Bounds on the lowest ²Σ⁺ and ⁴Σ⁺ levels of LiH₃³⁺ (line, R = 1.5 bohr)

Three electrons move in the continuum around fixed nuclei: Li, H(1), H(2) and H(3) lie on a line in that order, with spacing R, where R = 1.5. In atomic units Ĥ = h₁ + h₂ + h₃ + 1/r₁₂ + 1/r₁₃ + 1/r₂₃, with h = −∇²/2 − 3/r_Li − 1/r_H(1) − 1/r_H(2) − 1/r_H(3). Energies omit the nuclear repulsion, 2·1/1.5 + 3/1.5 + 1/3 + 3/3 + 3/4.5 ≈ 5.333. The point group is C∞v, of whose rotations about the z axis only multiples of 45° are used to sort the states. In each of the sectors ²Σ⁺ (totally symmetric) and ⁴Σ⁺, the levels are E₀ ≤ E₁ ≤ …, with each multiplet counted once. Enclose E₀.

Bounds are rounded outwards (lower ones and ρ down, upper ones up). Percentage gaps come from the printed numbers.

The simplest bound unites the centres. With the hydrogen-like g_A = −∇²/2 − 6/r_A, h = (1/2)g_Li + (1/6)g_H(1) + (1/6)g_H(2) + (1/6)g_H(3), so dropping the repulsion and filling each g's shells gives at least −40.5 for doublets (1s² 2s) and −27 for quartets (1s 2s 2p). The states of h below −0.83 are counted by the eigenvalues above 1 of its Birman–Schwinger kernel. Expanding that in 2024 Sturmians, with a bound on the rest, shows that eigenvalue number 30 is at most 0.987, so there are only 29: 11×σ + 5×π + 3×δ + φ. Gaussian orbitals |i⟩ approximate those, and 2×π + 4×σ more allow for correlation. Bounds on their residuals prove h ≥ Σ eᵢ|i⟩⟨i| − 0.83(1 − P), where P projects on all 37. These are the main ones used below, with their radius about the centre of charge, their mean inverse distance from each kind of centre (which shows where they sit) and their e:

orbital | √⟨r²⟩ | ⟨1/r_Li⟩ | ⟨1/r_H(1)⟩ | ⟨1/r_H(2)⟩ | ⟨1/r_H(3)⟩ | e
1σ | 1.57 | 2.98 | 0.69 | 0.34 | 0.22 | −5.739
2σ | 1.23 | 0.69 | 1.32 | 0.78 | 0.37 | −3.143
3σ | 2.13 | 0.48 | 0.67 | 1.05 | 0.75 | −2.456
1π | 1.93 | 0.78 | 0.63 | 0.38 | 0.25 | −2.254
4σ | 2.7 | 0.80 | 0.44 | 0.28 | 0.20 | −1.975
5σ | 2.8 | 0.44 | 0.53 | 0.66 | 0.86 | −1.754
6σ | 2.9 | 0.43 | 0.55 | 0.39 | 0.36 | −1.492
1δ | 2.8 | 0.41 | 0.42 | 0.33 | 0.25 | −1.365
1φ | 4.0 | 0.28 | 0.29 | 0.26 | 0.21 | −0.913

Without repulsion a configuration has its bare energy, the sum of its e. Bazley's projection restores part of the repulsion: by Cauchy–Schwarz, 1/r₁₂ is at least the operator that is (Q r₁₂ Q)⁻¹ on a set Q of orbital pairs and 0 elsewhere. One use of it is to split Ĥ into pairs, as half the sum of hᵢ + hⱼ + 2/rᵢⱼ. Each term is then above −7.905 (³Σ⁺) as a triplet and −8.560 (¹Σ⁺) as a singlet. That gives (3/4)(−7.905 − 8.560) ≥ −12.349 for doublets, which have on average 3/2 pairs of each kind, and (3/2)(−7.905) ≥ −11.858 for quartets, whose three pairs are all triplets. With the three projected repulsions kept together, a state with an electron outside P is only known to lie above the other two electrons' bound plus that electron's −0.83. That is a ceiling on the bounds, at −9.923 − 0.83 = −10.753 for doublets and −8.348 − 0.83 = −9.178 for quartets. With all pairs in Q, the sectors with the lowest bounds are:

sector | lowest configuration | bare | configurations | E₀ ≥
²Σ⁺ | (1σ)² 2σ | −5.739 − 5.739 − 3.143 = −14.621 | 2197 | −12.074
²Π | (1σ)² 1π | −5.739 − 5.739 − 2.254 = −13.732 | 2852 | −11.084
²Δ | (1σ)² 1δ | −5.739 − 5.739 − 1.365 = −12.843 | 2054 | ceiling
²Φ | (1σ)² 1φ | −5.739 − 5.739 − 0.913 = −12.391 | 1356 | ceiling
⁴Σ⁺ | 1σ 2σ 3σ | −5.739 − 3.143 − 2.456 = −11.338 | 899 | −9.965
⁴Π | 1σ 2σ 1π | −5.739 − 3.143 − 2.254 = −11.136 | 1339 | −9.565
⁴Σ⁻ | 1σ (1π)² | −5.739 − 2.254 − 2.254 = −10.247 | 609 | ceiling
⁴Δ | 1σ 2σ 1δ | −5.739 − 3.143 − 1.365 = −10.247 | 937 | ceiling
⁴Φ | 1σ 2σ 1φ | −5.739 − 3.143 − 0.913 = −9.795 | 621 | ceiling

The next bare energies in ²Σ⁺ are (1σ)² 3σ at −13.934, (1σ)² 4σ at −13.453 and (1σ)² 5σ at −13.232. The next bare energies in ⁴Σ⁺ are 1σ 2σ 4σ at −10.857, 1σ 2σ 5σ at −10.636 and 1σ 2σ 6σ at −10.374. With Q limited to pairs of the lowest orbitals (53 s in all), the ceiling and the first two levels' bounds are:

orbitals | ²Σ⁺ ceiling | E₀ ≥ | E₁ ≥ | ⁴Σ⁺ ceiling | E₀ ≥ | E₁ ≥
2 | −10.934 | −12.561 | −12.222 | −9.209 | −10.836 | −10.355
3 | −10.927 | −12.263 | −12.073 | −9.196 | −10.342 | −10.121
5 | −10.924 | −12.259 | −12.070 | −9.196 | −10.342 | −10.121
7 | −10.895 | −12.229 | −11.700 | −9.192 | −10.009 | −9.855
12 | −10.889 | −12.219 | −11.691 | −9.189 | −10.004 | −9.605
18 | −10.882 | −12.211 | −11.681 | −9.188 | −9.997 | −9.459
29 | −10.875 | −12.203 | −11.671 | −9.186 | −9.988 | −9.455
34 | −10.842 | −12.167 | −11.633 | −9.184 | −9.982 | −9.447
37 | −10.753 | −12.074 | −11.536 | −9.178 | −9.965 | −9.430

For a normalized ψ of K symmetrized correlated Gaussians, λ = ⟨Ĥ⟩ is an upper bound and r = (Ĥ − λ)ψ is the residual. If λ < ρ ≤ E₁, then (Ĥ − E₀)(Ĥ − ρ) ≥ 0, which gives Temple's E₀ ≥ λ − ‖r‖²/(ρ − λ). Even with half its kinetic energy, h is certified to stay above −11.9. So with T the electrons' kinetic energy and any s > 0, Ĥ + c ≥ (T + s)/2 for c = 35.7 + s/2. Dividing the product by Ĥ + c discounts the residual's short wavelengths, and gives the weighted bound E₀ ≥ λ − μ(ρ + c)/(ρ − λ) for a certified μ ≥ 2⟨r|(T + s)⁻¹|r⟩. Both norms are rounded up far enough to cover the rounding of λ.

²Σ⁺ has ρ = −11.536, s = 10 and c = 40.7:

K | λ | ‖r‖² | μ | Temple's bound | weighted bound | seconds
4 | −11.715 | 26.0 | 0.186 | −157.0 | −42.020 | 0.3
8 | −11.817 | 19.9 | 0.111 | −82.7 | −23.338 | 0.7
16 | −11.872 | 14.7 | 0.0513 | −55.7 | −16.325 | 1.7
32 | −11.893 | 8.67 | 0.0174 | −36.2 | −13.315 | 5.3
64 | −11.901 | 4.69 | 0.00513 | −24.8 | −12.311 | 17
128 | −11.9034 | 2.48 | 0.00114 | −18.66 | −11.9939 | 61
256 | −11.9038 | 1.24 | 0.000242 | −15.28 | −11.9230 | 230

In the last row ρ − λ = 0.3678, so the weighted bound subtracts 0.000242·29.164/0.3678 ≤ 0.0192.

⁴Σ⁺ has ρ = −9.43, s = 10 and c = 40.7:

K | λ | ‖r‖² | μ | Temple's bound | weighted bound | seconds
4 | −9.733 | 18.3 | 0.153 | −70.2 | −25.523 | 0.3
8 | −9.836 | 14.1 | 0.100 | −44.6 | −17.538 | 0.7
16 | −9.890 | 10.6 | 0.0563 | −33.0 | −13.718 | 1.7
32 | −9.917 | 6.63 | 0.0238 | −23.6 | −11.446 | 4.5
64 | −9.928 | 4.02 | 0.00715 | −18.01 | −10.377 | 16
128 | −9.932 | 2.05 | 0.00197 | −14.02 | −10.055 | 57
256 | −9.9329 | 1.27 | 0.000422 | −12.46 | −9.9592 | 230

In the last row ρ − λ = 0.5029, so the weighted bound subtracts 0.000422·31.27/0.5029 ≤ 0.0263.

Here are the lower bounds together. In brackets is each one's gap to the best upper bound, relative to the ionization energy (the ion's ground energy, from a separate trial function, less this level's upper bound: −9.770 + 11.903 = 2.133 for ²Σ⁺) and the mean electron repulsion (1.308 for ⁴Σ⁺).

method | ²Σ⁺ | ⁴Σ⁺
united centres | −40.5 (1341%) | −27 (1305%)
bare | −14.621 (127%) | −11.338 (107%)
pairs | −12.349 (21%) | −11.858 (147%)
Bazley, 37 orbitals | −12.074 (8.0%) | −9.965 (2.5%)
Temple | −15.28 (158%) | −12.46 (193%)
weighted | −11.9230 (0.90%) | −9.9592 (2.0%)
E₀ ∈ | [−11.9230, −11.9038] | [−9.9592, −9.9329]

⁴Σ⁺ − ²Σ⁺ is in [1.9446, 1.9901], and the first row whose bound on ⁴Σ⁺ proves that order is "bare". Adding at least 5.333 for the centres puts ²Σ⁺ above −6.590, at least 1.132 above separated ground-state Li⁺ + H + H⁺ + H⁺ (at most −(3 − 5/16)² − 1/2 ≤ −7.722, by a screened 1s² trial function). Adding at least 5.333 for the centres puts ⁴Σ⁺ above −4.627, at least 0.873 above separated ground-state Li²⁺ + H + H + H⁺ (−9/2 − 1/2 − 1/2 = −5.5). The lowest doublet is ²Σ⁺, as the same methods give ²Π ≥ −11.084 and at least −10.753 in every other sector. The lowest quartet is ⁴Σ⁺, as the same methods give ⁴Π ≥ −9.565 and at least −9.178 in every other sector. The last trial functions have these means, which are not bounds (Σ runs over the electrons or their pairs, and equivalent centres are averaged):

state | kinetic energy | r₁₂ | Σ1/rᵢⱼ | Σ1/r_Li | Σ1/r_H(1) | Σ1/r_H(2) | Σ1/r_H(3)
²Σ⁺ | 8.106 | 2.22 | 2.351 | 5.750 | 2.238 | 1.803 | 1.070
⁴Σ⁺ | 6.751 | 2.83 | 1.308 | 3.974 | 2.488 | 2.013 | 1.567